One electron on the bare nuclei of C₄H₆ (SMILES C#CCC)

The 10 nuclei of C₄H₆ are fixed by this idealized Z-matrix, in bohr and degrees:
C1
C2 C1 2.25
C3 C2 2.8 C1 180
C4 C3 2.85 C2 111
H5 C1 2 C2 180
H6 C3 2.05 C2 110 C4 −120
H7 C3 2.05 C2 110 C4 120
H8 C4 2.05 C3 111 C2 −60
H9 C4 2.05 C3 110 C2 180
H10 C4 2.05 C3 111 C2 60
One nonrelativistic electron in ℝ³ has H = −½Δ − Σ Zᵢ/rᵢ in atomic units. We enclose the deepest levels of this ion, C₄H₆²⁹⁺.

Bounds are rounded outwards (lower ones down, upper ones up). Percentages come from the printed numbers.

Near a nucleus Z, the other 9 attract by Φ + U₁ + U₂ + …, where the multipole Uₗ has the angular mean square (Mₗrˡ)²/(2l+1), so M₁ is the field. Its 1s level should be near e = −Z²/2 − Φ. Distances are shown rounded, but all sums use them unrounded.
C1: Φ = 6/2.25 + 6/5.05 + 6/6.63 + 1/2 + 2×1/6.07 + 2×1/6.78 + 1/8.53 ≈ 6.002, so e ≈ −24.002. The fields, 1.2 from C2, 0.25 from H5, 0.24 from C3, 0.14 from C4 and 5 more, combine to M₁ = 1.40; M₂ = 0.726 and M₃ = 0.184.
C2: Φ = 6/2.25 + 6/2.8 + 6/4.66 + 1/4.25 + 2×1/3.996 + 2×1/5.15 + 1/6.43 ≈ 7.378, so e ≈ −25.378. The fields, 1.2 from C1, 0.77 from C3, 0.28 from C4, 0.063 from H6 and 5 more, combine to M₁ = 0.204; M₂ = 0.869 and M₃ = 0.136.
C3: Φ = 6/5.05 + 6/2.8 + 6/2.85 + 1/7.05 + 2×1/2.05 + 2×1/4.06 + 1/4.04 ≈ 7.293, so e ≈ −25.293. The fields, 0.77 from C2, 0.74 from C4, 0.24 from H6, 0.24 from H7 and 5 more, combine to M₁ = 0.816; M₂ = 0.229 and M₃ = 0.238.
C4: Φ = 6/6.63 + 6/4.66 + 6/2.85 + 1/8.50 + 2×1/4.002 + 3×1/2.05 ≈ 6.380, so e ≈ −24.380. The fields, 0.74 from C3, 0.28 from C2, 0.24 from H8, 0.24 from H9 and 5 more, combine to M₁ = 0.958; M₂ = 0.215 and M₃ = 0.198.

Cutting space into disjoint balls and their exterior, with Neumann conditions, lowers every level. For a nucleus alone in a ball of radius d, the slopes of hydrogen's regular s and p solutions at Zd give floors, in units of Z²: C (d = 0.9) has its first two levels above −0.504×36 and −0.183×36; H (d = 0.6) has no level under −2.557. In C2's ball the others attract by at most Σ Z/(distance − 0.9) ≈ 6/1.35 + 6/1.9 + 6/3.76 + 1/3.35 + 2×1/3.10 + 2×1/4.25 + 1/5.53, which rounds up to 10.8. The exterior's potential is harmonic, so it is lowest on some ball's surface. For each ball, here are that attraction, the floors under its first two levels, and the floor under the potential on its surface.
ball | others | first | second | surface
C1 | 8.8 | −27.0 | −15.4 | −15.5
C2 | 10.8 | −29.0 | −17.4 | −17.5
C3 | 10.6 | −28.8 | −17.2 | −17.3
C4 | 9.2 | −27.4 | −15.8 | −15.9
H6 (the worst H) | 10.0 | −12.6 | – | −11.7
So at most 4 levels lie under ρ = −17.5, set by C2's surface, and the ground energy is at least −29, against −450 for the united atom.

With that count, Temple's lower bound lies about σ²/(−17.5 − e) under the energy of a trial function with variance σ². A plain 1s has σ² ≈ M₁²/Z² + 9M₂²/2Z⁴ + 45M₃²/Z⁶. The factor 1 + Σ Uₗ(1/(lZ²) + r/((l+1)Z)), over l ≤ L, cancels those multipoles and gains about 9M₁²/4Z⁴ + 15M₂²/2Z⁶ + 525M₃²/8Z⁸.
C1: σ² ≈ 1.40²/36 + 0.726²/288 + 0.184²/1037 ≈ 0.056, and with every remainder bounded it is at most 0.057, costing 0.057/6.50 = 0.0088. Polarizing gains 0.0034 + 8.5×10⁻⁵ + 1.3×10⁻⁶, and leaves σ² ≤ 0.0027, 0.00025, 0.00018 for L = 1, 2, 3.
C2: σ² ≈ 0.204²/36 + 0.869²/288 + 0.136²/1037 ≈ 0.0038, and with every remainder bounded it is at most 0.0040, costing 0.0040/7.88 = 0.00051. Polarizing gains 7.2×10⁻⁵ + 0.00012 + 7.2×10⁻⁷, and leaves σ² ≤ 0.0028, 5.0×10⁻⁵, 2.6×10⁻⁵ for L = 1, 2, 3.
C3: σ² ≈ 0.816²/36 + 0.229²/288 + 0.238²/1037 ≈ 0.019, and with every remainder bounded it is at most 0.019, costing 0.019/7.79 = 0.0024. Polarizing gains 0.0012 + 8.4×10⁻⁶ + 2.2×10⁻⁶, and leaves σ² ≤ 0.00029, 9.0×10⁻⁵, 2.1×10⁻⁵ for L = 1, 2, 3.
C4: σ² ≈ 0.958²/36 + 0.215²/288 + 0.198²/1037 ≈ 0.026, and with every remainder bounded it is at most 0.026, costing 0.026/6.88 = 0.0038. Polarizing gains 0.0016 + 7.4×10⁻⁶ + 1.5×10⁻⁶, and leaves σ² ≤ 0.00034, 8.6×10⁻⁵, 3.6×10⁻⁵ for L = 1, 2, 3.

Lehmann's method treats the 4 functions together: if (H−λ)(H−ρ) is negative on the span of m of them, m levels lie between λ and ρ. Terms between sites are bounded by Cauchy–Schwarz. This and Ritz's upper bounds take 0.5 s of interval arithmetic. The table has each level's enclosure without polarization, its widths before rounding as L grows, and the best enclosure.
level | near | L=0 | widths at L=1, 2, 3 | best | width/Φ
1 | C2 | [−25.37805, −25.37754] | 0.0004, 1×10⁻⁵, 9×10⁻⁶ | [−25.377748, −25.377738] | 0.0001%
2 | C3 | [−25.2959, −25.2933] | 4×10⁻⁵, 1×10⁻⁵, 6×10⁻⁶ | [−25.294567, −25.294560] | 0.0001%
3 | C4 | [−24.3836, −24.3797] | 5×10⁻⁵, 1×10⁻⁵, 6×10⁻⁶ | [−24.381367, −24.381360] | 0.0001%
4 | C1 | [−24.0106, −24.0018] | 0.0004, 5×10⁻⁵, 3×10⁻⁵ | [−24.00539, −24.00535] | 0.0007%

The C levels spread over at least 1.37, from C2 up to C1. To more digits C1's e is in [−24.0018400, −24.0018399], so level 4 lies between 0.00351 and 0.00356 below it. The balls' −29 was 14% too low.